Quantum bond vibrations in a C₁₄H₁₀²⁻ skeleton with two five-membered rings and one six-membered ring

In a Su–Schrieffer–Heeger model without Coulomb terms, 16 π electrons in all, each of spin ½, move on 14 carbon atoms, bonded along 1–2–3–4–5–6–1, 2–14–13–12–3, 4–7–8–9–10–11–7. The one-electron matrix h has −t on each of the 16 bonds, and each t is the coordinate of its own untruncated oscillator, with the potential (t − 1)²/κ and the quantum ω. In units of an unstrained bond's hopping, κ = 0.5 and ω = 0.1. Enclose the ground energy E, counted from the free oscillators' zero-point energy.

Bounds are rounded outwards (lower ones down, upper ones up), and both terms of a bond's energy are rounded so as to lower it. The tables' gaps come from the printed numbers.

At t = 1, det(x + h) = (x² + x − 1)²(x¹⁰ − 2x⁹ − 11x⁸ + 22x⁷ + 38x⁶ − 78x⁵ − 44x⁴ + 102x³ + 7x² − 40x + 7). The occupied Hückel levels are −2.432, −2.063, −1.553, −1.295, −0.747, −0.618, −0.618, −0.200, which before rounding give −19.053. A Lewis structure that doubles 1–2, 3–12, 4–7, 5–6, 8–9, 10–11, at t = 1.5, gives E ≤ −6·2.5 = −15.

At any geometry the electrons' energy is at least −tr|X| + 2μ, with X = h − μ, and tr|X| ≤ tr(A + XA⁻¹X)/2 for every matrix A > 0. That is quadratic in the t's, so H lies above a set of softened harmonic oscillators. For μ = 0 and a diagonal A, each atom adds −A/2. A bond gains −ct², with c the mean of 1/A on its two atoms, and its ground energy is −c/(1 − κc) + (ω/2)(√(1 − κc) − 1).
A = 2, as in McClelland's bound, gives E ≥ −14·1 − 16(0.6667 + 0.0067) = −24.7744. Better, take A = 1.9 on the ten atoms with two bonds and 2.3 on the four atoms with three bonds:
seven bonds of type 2–2: c = 10/19, 1 − κc = 14/19, energy −0.7143 − 0.0071
six bonds of type 2–3: c = 210/437, 1 − κc = 332/437, energy −0.6326 − 0.0065
three bonds of type 3–3: c = 10/23, 1 − κc = 18/23, energy −0.5556 − 0.0058
So E ≥ −(10·1.9 + 4·2.3)/2 − 7·0.7214 − 6·0.6391 − 3·0.5614 = −24.6686.

From above, relaxing the bonds to t = 1 + κp, with p the bond order, moves the levels to −3.11, −2.69, −2.06, −1.68, −0.95, −0.83, −0.80, −0.30, at an elastic cost of 2.898. From the unrounded levels, that determinant gives E ≤ −21.944, and mixing in states with one phonon and one electron–hole pair gives E ≤ −21.983 (30 ms). The unrounded levels' HOMO–LUMO gap goes from 1.050 to 1.441. The tables give upper minus lower bound relative to the upper bound's gain over Hückel, here 2.930. The choice A = |X|, with μ at the Fermi level, makes the inequality exact at one geometry. At the relaxed one its diagonal is 1.70, 2.07, 2.04, 1.99, 1.72, 1.78, 2.06, 1.75, 1.79, 1.79, 1.75, 1.72, 1.80, 1.71. The first two rows are worked above, and each later bound is a separate certificate with a full matrix A.
A | E ≥ | gap
a number | −24.7744 | 95%
by number of bonds | −24.6686 | 92%
|X| with every t ≈ 1.30 | −22.116 | 4.5%
|X| at the relaxed geometry | −22.094 | 3.8%
optimized (60 ms) | −22.093 | 3.8%

At the relaxed geometry the comparison potential touches the true one and is convex, so for classical nuclei that geometry is the global minimum (to 10⁻⁶ in energy). The optimized A leaves frequencies of 0.75, 0.77, 0.77, 0.78, 0.79, 0.79, 0.80, 0.81, 0.82, 0.84, 0.84, 0.85, 0.85, 0.86, 0.87, 0.88 times ω. Against the determinant it loses 0.149, 0.72% of that in the potential's minimum and 99.28% in zero-point energy, while the phonon admixture gains 0.039. Uncertified:
bonds | Hückel p | relaxed t | mean t in the lower bound
1–2 | 0.54 | 1.26 | 1.26
1–6 | 0.72 | 1.37 | 1.36
2–3 | 0.50 | 1.25 | 1.25
2–14 | 0.57 | 1.29 | 1.28
3–4 | 0.51 | 1.25 | 1.25
3–12 | 0.57 | 1.29 | 1.29
4–5 | 0.66 | 1.35 | 1.34
4–7 | 0.39 | 1.18 | 1.18
5–6 | 0.61 | 1.29 | 1.29
7–8, 7–11 | 0.59 | 1.30 | 1.30
8–9, 10–11, 12–13, 13–14 | 0.66 | 1.33 | 1.33
9–10 | 0.63 | 1.31 | 1.31

one change | range of relaxed t | E ≥, relaxed A | E ≥, optimized A | E ≤ | gap
ω = 0.03 | as above | −21.990 | −21.990 | −21.956 | 1.2%
ω = 0.3 | as above | −22.391 | −22.381 | −22.051 | 11%
ω = 0.5 | as above | −22.687 | −22.662 | −22.109 | 18%
ω = 1 | as above | −23.429 | −23.337 | −22.225 | 35%
κ = 0.1 | 1.04 to 1.07 | −19.665 | −19.665 | −19.639 | 4.4%
κ = 0.2 | 1.08 to 1.15 | −20.274 | −20.274 | −20.226 | 4.1%
κ = 0.3 | 1.11 to 1.22 | −20.882 | −20.882 | −20.812 | 4.0%
κ = 1.2 | 1.39 to 1.93 | −26.311 | −26.307 | −26.083 | 3.2%
κ = 1.5 | 1.46 to 2.19 | −28.115 | −28.109 | −27.844 | 3.0%